Proving the ground-state spin of a seven-site cluster with 11 bonds as the repulsion varies

The seven sites have one orbital each, and the 11 bonds are 1–2–…–7, 1–4, 1–5, 2–7, 3–5 and 4–6. The Hamiltonian is H = −t Σ hᵢⱼ + U Σ nᵢ↑nᵢ↓, where hᵢⱼ = Σσ (c†ᵢσ cⱼσ + h.c.) hops along a bond. Here t = 1, so energies are in units of t.

E(S) is the finite model's lowest energy with five electrons and total spin S. Which spin is lowest at each point of 3 ≤ U ≤ 8?

Lower bounds are rounded down, intervals where the spin is proved are rounded inwards, and those that contain a crossing outwards. Percentages come from the printed intervals.

The one-electron levels are −3.302, −1, −0.760, 0, 1, 1.660 and 2.402, so five free electrons leave an open shell, with one in the orbital at −0.760. Values on a grid prove nothing in between, but each E is a minimum of functions linear in U, and so is concave. It therefore lies above the chord through any two lower bounds, between their points, and below the straight line ⟨H(U)⟩ of any one trial state, whose slope is that state's number of doubly occupied sites. The lower bounds below come from verified Cholesky factorizations (the numbers of multiplets are 490 for S = 1/2 and 224 for S = 3/2; 0.3 s in all), and the lines from the lowest state at each point, rounded upwards.

U | E(1/2) ≥ | line above E(1/2) | E(3/2) ≥ | line above E(3/2) | other spins ≥
3 | −7.3021 | −8.6424 + 0.4468U | −7.1327 | −8.0543 + 0.3073U | −4.0614
5 | −6.6245 | −7.9111 + 0.2574U | −6.6236 | −7.6661 + 0.2086U | −4.0614
6 | −6.3946 | −7.6262 + 0.2053U | −6.4336 | −7.4711 + 0.173U | −4.0614
8 | −6.0569 | −7.1659 + 0.1387U | −6.1425 | −7.1178 + 0.122U | −4.0614

The lines above E(3/2) from U = 6 and 8 meet at U ≈ 6.92745, at a height of −6.2727. The nearest rival chord, under E(1/2), is at −6.2380 there and clears both ends too, so S = 3/2 on that whole interval. The points were chosen one at a time, each near the middle of a long stretch that was still open. Using every interval's chords and the lines from its two ends, they decide this much:

point added | proved | share of the range left open
3 and 8 | S = 1/2 on (3, 3.68); S = 3/2 on (7.34, 8) | 73%
6 | S = 1/2 on (3, 3.79); S = 3/2 on (5.71, 8) | 38%
5 | S = 1/2 on (3, 5.007); S = 3/2 on (5.066, 8) | 1.2%

The doublet and the quartet cross somewhere in 5.007 ≤ U ≤ 5.066. At U = 5 their lines' slopes are 0.2574 and 0.2086, so raising U favours the quartet.